Delsarte–Yudin bounds for 3 particles on a circle with the double-Gaussian potential exp(−0.6r²) − 0.25 exp(−0.15r²)

N = 3 classical particles lie on the unit circle in ℝ², and r is the chord between two. The energy E sums exp(−0.6r²) − 0.25 exp(−0.15r²) over all 3 pairs, and E₀ is its minimum. Particles may coincide.

Bounds are rounded outwards (lower ones down, upper ones up). Gaps and the slack on the trial come from the printed bounds.

Write exp(−0.6r²) − 0.25 exp(−0.15r²) as f(t), with t = x·y = 1 − r²/2. For a pair at the angle θ put P_k(t) = cos kθ. By the addition theorem, each structure factor S_k = 1 + (2/3) Σ_pairs P_k(t) is a sum of squares. For h = Σ c_k P_k,
E = 4.5 c₀ − 1.5 h(1) + Σ_pairs (f − h) + 1.5 Σ_(k≥1) c_k S_k,
so E₀ ≥ 4.5 c₀ − 1.5 h(1) if h ≤ f and c₁, c₂, … ≥ 0. Numerically f = 0.230 + 0.374 P₁ + 0.118 P₂ + 0.0235 P₃ + 0.00349 P₄ + 0.000414 P₅ + (4.11×10⁻⁵) P₆ + (3.50×10⁻⁶) P₇ + (3×10⁻⁷) P₈ + … No coefficient with 1 ≤ k ≤ 20 is below −10⁻⁵.

Linear programs find h, and interval arithmetic proves h ≤ f. The dual optimum (uncertified) gives a particle w partners at each contact point t, and its first negative S_k shows the least degree worth trying next.
degree | t (w) with w ≥ 0.01 | f(t) | lower bound | next S_k ≤ −0.002 (k ≤ 30) | seconds
1 | −0.5 (2) | 0.006 | 0.01767555 | – | 0.04

The best of 300 descents has, numerically, the same distances around every particle. Its pairs lie at t = −1/2 (×3), where f = 0.005892. Its S_k start 0, 0, 3.0, 0, 0, 3.0, 0, 0. Its verified energy gives 0.01767555 ≤ E₀ ≤ 0.01767556. Random positions average 0.6912, so the correlation energy (the amount that the upper bound saves) is 0.6735. Relative to the correlation energy, the gap is under 0.0001% at degree 1.

A short certificate is exactly
h = 0.08114 + 0.1505 P₁,
with h ≤ f proved on 12 subintervals. It has h(1) = 0.23164 against f(1) = 0.75, so E₀ ≥ 0.017670. Its slack on the trial is 5.56×10⁻⁶. From unrounded values, the S_k supply under 0.1% of that. The table shares out the rest, assigning the trial's pairs to the nearest local minimum of f − h.
t | P₁ | f | h | pairs | share of slack
−0.5 | −0.5 | 0.00589 | 0.00589 | 3 | over 99.9%

The same h gives E₀ ≥ 0.04057N² − 0.11582N for every N.
N | lower | upper
3 | 0.017670 | 0.01767556
4 | 0.185 | 0.371
5 | 0.435 | 1.011